Moment hierarchy for the transverse-field Ising antiferromagnet on the kagome lattice with centred triangles, J = (1, 1), h = 2.5

Spins 1/2 with Pauli matrices X, Y, Z sit on the infinite kagome lattice with centred triangles. Its 2D cell has five sites (A1 to A3, B1, B2), and A2(0,1) is A2 shifted by (0,1) cells. Each cell's twelve bonds form two symmetry classes:
class 1, J₁ = 1: A1–A2, A1–A2(0,1), A1–A3, A1–A3(−1,1), A2–A3, A2–A3(−1,0) (making a connected net)
class 2, J₂ = 1: A1–B1, A1–B2(0,1), A2–B1, A2–B2, A3–B1, A3–B2(1,0) (spokes, making a connected net)
H = Σ J ZᵢZⱼ − h Σ Xᵢ counts each bond once, with h = 2.5. Bound the ground-state energy per site, e.

Bounds and proved ranges are rounded outwards (lower ends down, upper ends up). Gaps and percentages come from the printed numbers.

Let z₁, z₂ be the means of ⟨ZZ⟩ over each class and x(A), x(B) those of ⟨X⟩ over each letter's sites. Then e = 1.2 z₁ + 1.2 z₂ − 1.5 x(A) − x(B). Squares give a first bound. Products are symmetrized, so that anticommuting strings cancel, and a string outside H is bounded by ±1.
Call A1 site 0 and A2, A3, A2(0,1), A3(−1,1), B1, B2(0,1) sites 1 to 6, with T₁ = Z₀Z₁+Z₀Z₂+Z₀Z₃+Z₀Z₄, T₂ = Z₀Z₅+Z₀Z₆ and T₃ = X₀. For V = −1.07 − 0.12 T₁ + T₃,
  0 ≤ V² = 1.1449 + 0.2568 T₁ − 2.14 T₃ + 0.0144 T₁² − 0.24 T₁T₃ + T₃².
On average T₁ = 4z₁, T₃ = x(A), T₁² ≤ 12 + 4z₁, T₁T₃ = 0 and T₃² = 1, so 1.0848 z₁ − 2.14 x(A) ≥ −2.3177.
Call B1 site 0 and A1, A2, A3 sites 1 to 3, with T₁ = Z₀Z₁+Z₀Z₂+Z₀Z₃ and T₂ = X₀. For V = −1.09 − 0.4 T₁ + T₂,
  0 ≤ V² = 1.1881 + 0.872 T₁ − 2.18 T₂ + 0.16 T₁² − 0.8 T₁T₂ + T₂².
On average T₁ = 3z₂, T₂ = x(B), T₁² = 3 + 6z₁, T₁T₂ = 0 and T₂² = 1, so 0.96 z₁ + 2.616 z₂ − 2.18 x(B) ≥ −2.6681.
Multiplying by 0.7003 and 0.4587 and adding gives e ≥ −2.84695 + R, with the remainder R = −0.00004 z₁ + 0.00005 z₂ − 0.00136 x(A) − 0.00004 x(B) (rounded away from zero). Since z₁ ≤ 1, z₂ ≥ −1, x(A) ≤ 1 and x(B) ≤ 1, R ≥ −0.00149. So e ≥ −2.8485.

Any state bounds e from above. These repeat a unit along the given cell vectors, perhaps with commuting or disjoint gates on top, so that interval arithmetic can evaluate them on the infinite lattice.
optimized unit | repeated by | e ≤
five unentangled spins | (1,0) (0,1) | −2.5 + 10⁻⁶
five spins with 12 commuting gates exp(−iθSᶻSᶻ), one a bond, in local axes | (1,0) (0,1) | −2.6654
one 15-site cluster | (1,1) (1,−2) | −2.6353
one 15-site cluster joined by three 4-site gates | (1,0) (1,−3) | −2.6693

The matrix ⟨P†Q⟩ over any list of operators is positive semidefinite in every state. A ground state averaged over symmetries keeps its energy, so entries can be equated under translations and 12 point operations, and many vanish or coincide by spin symmetries and time reversal. Optimizing over the remaining entries, or moments, is a semidefinite program, whose dual certificate is verified in interval arithmetic. Lists are centred on A1 and B1, with 1 included, and reach is the sum of an operator's sites' distances from the centre, in bonds. For example, with A1, A2, B1, A3 as sites 0 to 3, the matrix's real part includes
P \ Q | Z₀ | Z₁ | Z₂ | Z₃ | iY₀
Z₀ | 1 | z₁ | z₂ | z₁ | x(A)
Z₁ | z₁ | 1 | z₂ | z₁ | 0
Z₂ | z₂ | z₂ | 1 | z₂ | 0
Z₃ | z₁ | z₁ | z₂ | 1 | 0
iY₀ | x(A) | 0 | 0 | 0 | 1

rung | operators added (how many at each centre) | moments | e ≥ | relative gap to −2.6693 | uncertified z₁, z₂, x(A), x(B) | seconds
1 | X, Y, Z to reach 1 (21+12); H's own bond strings to reach 1 (6+3) | 28 | −2.6871 | 0.67% | −0.15, −0.12, 0.93, 0.97 | <0.1
2 | X, Y, Z to reach 2 (57+39); H's own bond strings to reach 3 (24+15) | 148 | −2.6794 | 0.38% | −0.14, −0.13, 0.93, 0.97 | <0.1
3 | other Pauli strings on bonds to reach 2 (96+48) | 503 | −2.6731 | 0.14% | −0.13, −0.12, 0.94, 0.97 | 0.3
4 | products of spins two steps apart to reach 2 (189+81) | 1386 | −2.6728 | 0.13% | −0.13, −0.12, 0.94, 0.97 | 2
5 | X, Y, Z to reach 5 (315+264); H's own bond strings to reach 5 (60+42) | 4447 | −2.6725 | 0.12% | −0.13, −0.12, 0.94, 0.97 | 20
Three-spin products live on connected triples.

Starting from rung 4's −2.6728, each group of operators is either dropped or extended by one shell, and the extensions' gains were used to choose rung 5:
operators | e ≥ if dropped | next reach (how many) | moments | e ≥ if extended
X, Y, Z | −2.6734 | 3 (123+93) | 2034 | −2.6725
H's own bond strings | −2.6729 | 4 (36+24) | 1569 | −2.6728
other Pauli strings on bonds | −2.6754 | 3 (192+120) | 2153 | −2.6727
products of spins two steps apart | −2.6731 | not run | – | –
three-spin products | absent | 2 (405+81) | 1824 | −2.6727
Dropping other Pauli strings on bonds costs most, 0.0026 or 74% of that rung's gap. Of the extensions that were run, that of X, Y, Z gains most, 0.0003 or 8.6% of that rung's gap.

Rung 5 raises the −2.8485 worked out above to −2.6725, with a separate certificate that isn't printed. So −2.6725 ≤ e ≤ −2.6693, which is 0.1693 to 0.1725 below the unentangled state's −2.5. Diagonalizing 15 sites with periods (1,1) (1,−2) gives an uncertified −2.6735, which the lower bound rules out for the infinite lattice. Minimizing and maximizing a mean under rung 4 and e ≤ −2.6693 bounds it too.
symmetry-averaged mean | rung 5, uncertified | best trial state | proved range
z₁ | −0.126 | −0.118 | −0.156 to −0.098
z₂ | −0.122 | −0.125 | −0.149 to −0.094
x(A) | 0.938 | 0.941 | not run
x(B) | 0.969 | 0.967 | 0.953 to 0.982
ZZ on A1–B2 (2 steps) | 0.020 | not run | −0.004 to 0.046
ZZ on A1–A2(1,0) (2 steps) | 0.023 | not run | −0.022 to 0.076
ZZ on A1–A1(1,0) (3 steps) | −0.009 | not run | −0.106 to 0.085
ZZ on A1–B1(1,0) (3 steps) | −0.003 | not run | not run
ZZ on A1–B2(1,−1) (4 steps) | 0.002 | not run | not run

At other values of h, rung 4 and a state with commuting gates, its repeating unit and angles chosen afresh for each row, give these bounds, beside the rung's uncertified means:
h | e ≥ | e ≤ | relative gap | z₁ | z₂ | x(A) | x(B) | ZZ on A1–B2
1 | −1.3106 | −1.2766 | 2.7% | −0.22 | −0.19 | 0.78 | 0.89 | 0.04
1.5 | −1.7443 | −1.7261 | 1.1% | −0.17 | −0.16 | 0.87 | 0.94 | 0.03
2 | −2.2022 | −2.1911 | 0.51% | −0.15 | −0.14 | 0.91 | 0.96 | 0.02
3 | −3.1509 | −3.1458 | 0.16% | −0.11 | −0.11 | 0.95 | 0.98 | 0.02
3.5 | −3.6340 | −3.6302 | 0.10% | −0.10 | −0.10 | 0.96 | 0.98 | 0.01
4.5 | −4.6095 | −4.6073 | 0.048% | −0.08 | −0.08 | 0.97 | 0.99 | 0.01